Is there a gap in a qubit chain with the move 011 ↔ 101?

Each site of an infinite chain has the states |0⟩, |1⟩, and H = Σhᵢ, where hᵢ acts on 3 consecutive sites as P₁ + 2P₂, with orthogonal projectors on
P₁: |011⟩ − 2|101⟩
P₂: |111⟩
Bound Δ, the infimum of the positive spectrum over all finite defects and domain walls between zero-energy states.

All bounds are rounded outwards (lower ones down, upper ones up). The percentage width comes from the printed bounds.

The moves conserve the count N(1). Up to period 3, the repeating patterns on which no term acts are 0 and 001.

Upper bounds. H maps a finite defect in such patterns only to other shapes and positions of it, and any positive level among these is at least Δ. A search of hundreds of defects for low levels gave these examples:
- …000 11 000… and …000 101 000… form a closed class, which stays in place. On it 5H = [[1,−2], [−2,4]]. Here there is 1 zero mode, and the next level is 1.
- …000 111 000…, …000 1011 000…, …000 1101 000…, …000 10101 000… and …000 10011 000… form a closed class, which stays in place. On it 5H = [[11,−2,0,0,0], [−2,5,−2,0,0], [0,−2,5,−2,0], [0,0,−2,8,−2], [0,0,0,−2,1]]. Here the lowest level is at most 0.0773571.

On 4 sites, h₁+h₂ splits the strings on which it acts into connected classes:
0011 0101 (and 1 more with this spectrum): [[1,−2], [−2,4]]/5, eigenvalues 0, 1
0111 1011 1101: [[11,−2,0], [−2,5,−2], [0,−2,4]]/5, characteristic polynomial 25x³ − 100x² + 111x − 32, eigenvalues 0.451, 1.22, 2.33
1110: 2
1111: 4

On 5 sites, h₁+h₂+h₃ has these classes:
00011 00101 (and 2 more with this spectrum): [[1,−2], [−2,4]]/5, eigenvalues 0, 1
00111 01011 01101 10011 10101: [[11,−2,0,0,0], [−2,5,−2,0,0], [0,−2,5,0,−2], [0,0,0,1,−2], [0,0,−2,−2,8]]/5, characteristic polynomial 625x⁵ − 3750x⁴ + 7900x³ − 6850x² + 2139x − 128, eigenvalues 0.0774, 0.504, 1.19, 1.90, …
01110 10110 11010: [[11,−2,0], [−2,5,−2], [0,−2,4]]/5, characteristic polynomial 25x³ − 100x² + 111x − 32, eigenvalues 0.451, 1.22, 2.33
01111 10111 11011 11101: [[21,−2,0,0], [−2,15,−2,0], [0,−2,5,−2], [0,0,−2,14]]/5, characteristic polynomial (x − 3)(25x³ − 200x² + 457x − 258), eigenvalues 0.842, 2.83, 3, 4.33
11100: 2
11110: 4
11111: 6

Lower bounds. Let εₘ be the least nonzero level of m consecutive terms with open ends. Terms more than 2 apart commute, so their products are ≥ 0, and ‖h‖ ≤ 2. Squaring the block and adding its translates, as Knabe did, then gives Δ ≥ (mεₘ − 2² × 2)/(m − 2), which no length below makes positive. More flexibly, a semidefinite program makes Σᵢⱼhᵢhⱼ/(m − |i − j|) − γΣhᵢ/m + Y⊗1 − 1⊗Y ≥ 0 on the block, where Y acts on the excited states of m − 1 terms, within each class of strings that they connect. Over all translates Y cancels and only distant products are missing, so H² ≥ γH and Δ ≥ γ.
m | largest matrix | εₘ ≥ | in the class of | unknowns in Y | γ | seconds
3 | 5 | 0.0773 | 00111 | 10 | fails (≈ −0.84) | 0.02
4 | 9 | 0.0773 | 000111 | 37 | fails (≈ −0.78) | 0.03
5 | 14 | 0.0773 | 0000111 | 117 | 0.0558 | 0.2
6 | 28 | 0.0773 | 00000111 | 378 | 0.0773570 | 0.3
7 | 48 | 0.0773 | 000000111 | – | not run | 0.04
8 | 90 | 0.0773 | 0000000111 | – | not run | 0.08
9 | 165 | 0.0773 | 00000000111 | – | not run | 0.1

What mattered at m = 6. Each version of that inequality is limited by a worst block state (uncertified), whose products at distance 0, 1, … add up to about the best γ, in units of its energy. With Y = 0 it has 16, 9, 25, 25, 9, 16% of its energy on successive terms (averaged over degenerate states), whereas Y forces equal shares.
version | % of its energy in the leading parts of h | products by distance | γ
Y = 0 | P₁: 100, the rest: <1 | 1.002, −0.064, −1.304, ≈0, ≈0, ≈0 | none
no products beyond distance 2 | P₁: 99, P₂: 1 | 1.006, −0.225, −0.814 | none
full | P₁: 99, P₂: 1 | 1.0051, −0.0864, −0.8413, ≈0, ≈0, ≈0 | 0.0773570

So 0.0773570 ≤ Δ ≤ 0.0773571, a width of under 0.001% of the upper bound.